Three-index conditions on a few orbitals: quartet MoCH₂⁺, (7e, 8o)

The model geometry, chosen for the quartet, is planar C2v, with these bond lengths in Å: Mo–C 1.86; each C–H 1.12. Angle: H1–C–H2 117°. H is the Coulomb Hamiltonian of 7 electrons in the 8 natural orbitals of a ⁴B₁ CASSCF/def2-SVP (core potential on Mo) solution, with 7 inner orbitals (4 a₁, 1 b₁, 2 b₂) kept full. This finite model is defined by its integrals in double precision, and its lower bounds say nothing about the continuum.

Orbitals (C2v labels; main atomic weights; outer means beyond the valence shells):
1 (a₁): σ(Mo–C); C 2p 46%, Mo 4d 37%
2 (b₁): π(Mo–C); Mo 4d 55%, C 2p 44%
3 (b₂), 4 (a₁), 5 (a₂): Mo 4d
6 (b₁): π*(Mo–C); C 2p 54%, Mo 4d 44%
7 (a₁): σ*(Mo–C); Mo 4d 54%, C 2p 25%
8 (a₁): outer

The determinant Φ with occupations |22111000⟩ and unpaired spins up lies at −106.1736 hartree. E is H's lowest quartet eigenvalue, in millihartree (mEh) from there, and −E will be called the correlation energy. On which orbitals must T1 and T2′ be imposed to mend the DQG lower bound?

Energy bounds are rounded outwards (lower ones down, upper ones up). The gaps and percentages that follow come from the printed numbers.

⟨H⟩ is linear in the one- and two-electron density matrices (the moments), so its minimum under conditions that every state obeys is a lower bound, here certified in interval arithmetic. The minimizing moments are called the optimum. With annihilators a, occupations n = a†a and their total N, ⟨B†B⟩ ≥ 0 for any linear combination B of monomials aa (D), a†a† (Q) or a†a (G). For aaa (T1) or a†aa (T2), the three-electron terms cancel in ⟨B†B + BB†⟩ ≥ 0. T2′ is ⟨B†B + CC†⟩ ≥ 0, where C is of type a†aa and B adds single annihilators to it. With S_z = S = 3/2, the sum rules are ⟨X(N↑ − 5)⟩ = ⟨X(N↓ − 2)⟩ = ⟨XS₊⟩ = 0 for X = 1 or a†a.

Full CI (336 ⁴B₁ functions) gives a state Ψ with the leading weights |22111000⟩ 0.843, |21111100⟩ 0.054, |20111200⟩ 0.049, |11111110⟩ 0.026, |02111020⟩ 0.0097, |12111010⟩ 0.0081 and occupations 1.932, 1.810, 1.000, 1.000, 1.000, 0.188, 0.065, 0.005. Ψ proves E ≤ −102.338 and is numerically exact, so a lower bound's gap to that is its own slack. DQG gives E ≥ −108.81 in 0.8 s, a gap of 6.472 mEh, or 6.3% of the correlation energy.

Restricted to k orbitals, T1 and T2′ are matrices with one row for each operator, or C(2k,3) + 2k C(2k,2) + 2k rows. The DQG optimum, with (uncertified) occupations 1.925, 1.796, 1.000, 1.000, 1.000, 0.197, 0.076, 0.007, violates them by over 10⁻⁵ on 20 of the 28 pairs, 56 of the 56 triples and 70 of the 70 quadruples of orbitals. An eigenvalue is the least value of a condition's mean square over B with coefficients of norm 1. Each line below adds the conditions on one of the most violated sets to DQG, or on all sets of a size at once, as separate matrices.
orbitals | rows | lowest eigenvalue | E ≥ | DQG gap closed
{1,3} | 32 | −0.0027 | −108.77 | 0.6%
{3,7} | 32 | −0.0026 | −108.78 | 0.5%
{1,2,6} | 116 | −0.0061 | −108.67 | 2.2%
{2,6,7} | 116 | −0.0053 | −108.73 | 1.2%
{1,3,7} | 116 | −0.0029 | −108.76 | 0.8%
{1,2,6,7} | 288 | −0.010 | −107.12 | 26%
{1,2,6,8} | 288 | −0.0063 | −108.36 | 7.0%
{1,2,3,6} | 288 | −0.0062 | −108.62 | 2.9%
{1,2,4,6} | 288 | −0.0062 | −108.63 | 2.8%
all pairs | 896 | – | −108.59 | 3.4%
all triples | 6496 | – | −108.00 | 13%

Now grow the best of those quadruples, 1 [σ(Mo–C)], 2 [π(Mo–C)], 6 [π*(Mo–C)] and 7 [σ*(Mo–C)], by adding each time the orbital that exposes the lowest eigenvalue. The DQG optimum violates T1 on the set. Take B₁ = a₂↓a₂↑a₁↓, B₂ = a₇↓a₂↓a₂↑ and B₃ = a₆↑a₂↓a₁↓ (braces are anticommutators).
rounded mean of | Ψ | DQG
{B₁†, B₁} = n₁↓n₂↑n₂↓ + (1−n₁↓)(1−n₂↑)(1−n₂↓) = 1 − n₁↓ − n₂↑ − n₂↓ + n₁↓n₂↑ + n₁↓n₂↓ + n₂↑n₂↓ | 0.850 | 0.842
{B₂†, B₂} = n₂↑n₂↓n₇↓ + (1−n₂↑)(1−n₂↓)(1−n₇↓) | 0.062 | 0.070
{B₃†, B₃} = n₁↓n₂↓n₆↑ + (1−n₁↓)(1−n₂↓)(1−n₆↑) | 0.022 | 0.015
{B₁†, B₂} = [n₂↑n₂↓ − (1−n₂↑)(1−n₂↓)]a†₁↓a₇↓ = −(1 − n₂↑ − n₂↓)a†₁↓a₇↓ | 0.042 | 0.047
{B₁†, B₃} = −[n₁↓n₂↓ − (1−n₁↓)(1−n₂↓)]a†₂↑a₆↑ = (1 − n₁↓ − n₂↓)a†₂↑a₆↑ | 0.115 | 0.117
{B₂†, B₃} = [n₂↓ + (1−n₂↓)]a†₂↑a†₇↓a₆↑a₁↓ = a†₂↑a†₇↓a₆↑a₁↓ | −0.008 | −0.010
For B = B₁ − B₂ − 6B₃, the last column gives ⟨B†B + BB†⟩ = 0.842 + 0.070 + 36×0.015 − 2×0.047 − 12×0.117 − 12×0.010 = −0.166, against 0.144 in Ψ.
The DQG optimum violates T2′ on the set. Take B₁ = a†₁↑a₂↓a₂↑, B₂ = a†₇↑a₆↑a₂↓ and B₃ = a†₇↑a₆↓a₂↑.
rounded mean of | Ψ | DQG
{B₁†, B₁} = (1−n₁↑)n₂↑n₂↓ + n₁↑(1−n₂↑)(1−n₂↓) = n₁↑ − n₁↑n₂↑ − n₁↑n₂↓ + n₂↑n₂↓ | 0.0657 | 0.0711
{B₂†, B₂} = n₂↓n₆↑(1−n₇↑) + (1−n₂↓)(1−n₆↑)n₇↑ | 0.0379 | 0.0335
{B₃†, B₃} = n₂↑n₆↓(1−n₇↑) + (1−n₂↑)(1−n₆↓)n₇↑ | 0.0214 | 0.0209
{B₁†, B₂} = −[n₂↓ + (1−n₂↓)]a†₂↑a†₇↑a₆↑a₁↑ = −a†₂↑a†₇↑a₆↑a₁↑ | 0.0382 | 0.0445
{B₁†, B₃} = [n₂↑ + (1−n₂↑)]a†₂↓a†₇↑a₆↓a₁↑ = a†₂↓a†₇↑a₆↓a₁↑ | −0.0086 | −0.0114
{B₂†, B₃} = [(1−n₇↑) + n₇↑]a†₂↓a†₆↑a₆↓a₂↑ = a†₂↓a†₆↑a₆↓a₂↑ | 0.0076 | 0.0086
For B = 2B₁ − 3B₂ + 2B₃, the last column gives ⟨B†B + BB†⟩ = 4×0.0711 + 9×0.0335 + 4×0.0209 − 12×0.0445 − 8×0.0114 − 12×0.0086 = −0.0589, against 0.0711 in Ψ. With 288 rows on {1,2,6,7} (0.7 s), E ≥ −107.12: 26% of the DQG gap is closed.

Adding orbital 3, 4, 5 or 8 would expose an eigenvalue of −0.0028, −0.0042, −0.0014 or −0.0028, so 4 [Mo 4d] is next. The previous optimum violates T1 on the enlarged set. For B = a₆↓a₄↓a₄↑, {B†, B} = n₄↑n₄↓n₆↓ + (1−n₄↑)(1−n₄↓)(1−n₆↓) = 1 − n₄↑ − n₄↓ − n₆↓ + n₄↑n₄↓ + n₄↑n₆↓ + n₄↓n₆↓ has the mean 0.0002 in Ψ, but −0.0008 in that optimum.
The previous optimum violates T2′ on the enlarged set. For B = a†₁↓a₄↓a₄↑, {B†, B} = (1−n₁↓)n₄↑n₄↓ + n₁↓(1−n₄↑)(1−n₄↓) = n₁↓ − n₁↓n₄↑ − n₁↓n₄↓ + n₄↑n₄↓ has the mean 0.0002 in Ψ, but −0.0005 in that optimum. With 580 rows on {1,2,4,6,7} (1.7 s), E ≥ −106.68: 33% of the DQG gap is closed.

Adding orbital 3, 5 or 8 would expose an eigenvalue of −0.0034, −0.0019 or −0.0034, so 8 [outer] is next. The previous optimum violates T1 on the enlarged set. Take B₁ = a₈↑a₇↑a₁↑ and B₂ = a₈↑a₆↑a₂↑.
rounded mean of | Ψ | optimum
{B₁†, B₁} = n₁↑n₇↑n₈↑ + (1−n₁↑)(1−n₇↑)(1−n₈↑) = 1 − n₁↑ − n₇↑ − n₈↑ + n₁↑n₇↑ + n₁↑n₈↑ + n₇↑n₈↑ | 0.0027 | 0.0020
{B₂†, B₂} = n₂↑n₆↑n₈↑ + (1−n₂↑)(1−n₆↑)(1−n₈↑) | 0.0023 | 0.0008
{B₁†, B₂} = [n₈↑ + (1−n₈↑)]a†₁↑a†₇↑a₆↑a₂↑ = a†₁↑a†₇↑a₆↑a₂↑ | −0.0022 | −0.0022
In the last column the cross term's size exceeds the Cauchy–Schwarz limit √(0.0020×0.0008) = 0.0013. For B = B₁ + B₂, ⟨B†B + BB†⟩ = 0.0020 + 0.0008 − 2×0.0022 = −0.0016, against 0.0006 in Ψ.
The previous optimum violates T2′ on the enlarged set. Take B₁ = a†₁↑a₈↑a₇↑ and B₂ = a†₈↓a₈↑a₁↓.
rounded mean of | Ψ | optimum
{B₁†, B₁} = (1−n₁↑)n₇↑n₈↑ + n₁↑(1−n₇↑)(1−n₈↑) = n₁↑ − n₁↑n₇↑ − n₁↑n₈↑ + n₇↑n₈↑ | 0.9594 | 0.9579
{B₂†, B₂} = n₁↓n₈↑(1−n₈↓) + (1−n₁↓)(1−n₈↑)n₈↓ | 0.0010 | 0.0001
{B₁†, B₂} = [n₈↑ + (1−n₈↑)]a†₇↑a†₈↓a₁↓a₁↑ = a†₇↑a†₈↓a₁↓a₁↑ | −0.0195 | −0.0222
In the last column the cross term's size exceeds the Cauchy–Schwarz limit √(0.9579×0.0001) = 0.0098. For B = B₁ + 28B₂, ⟨B†B + BB†⟩ = 0.9579 + 784×0.0001 − 56×0.0222 = −0.2069, against 0.6514 in Ψ. With 1,024 rows on {1,2,4,6,7,8} (4.1 s), E ≥ −104.36: 69% of the DQG gap is closed.

Adding orbital 3 or 5 would expose an eigenvalue of −0.0019 or −0.0025, so 5 [Mo 4d] is next. With 1,652 rows on {1,2,4,5,6,7,8} (6.8 s), E ≥ −103.855: 77% of the DQG gap is closed.

Orbital 3 [Mo 4d] comes last. With 2,496 rows on {1,2,3,4,5,6,7,8} (10 s), E ≥ −102.957: 90% of the DQG gap is closed, and 0.619 mEh (0.60% of the correlation energy) is left.

So 6 of the 8 orbitals, with 41% of the rows, bring 76% of what all 8 gain.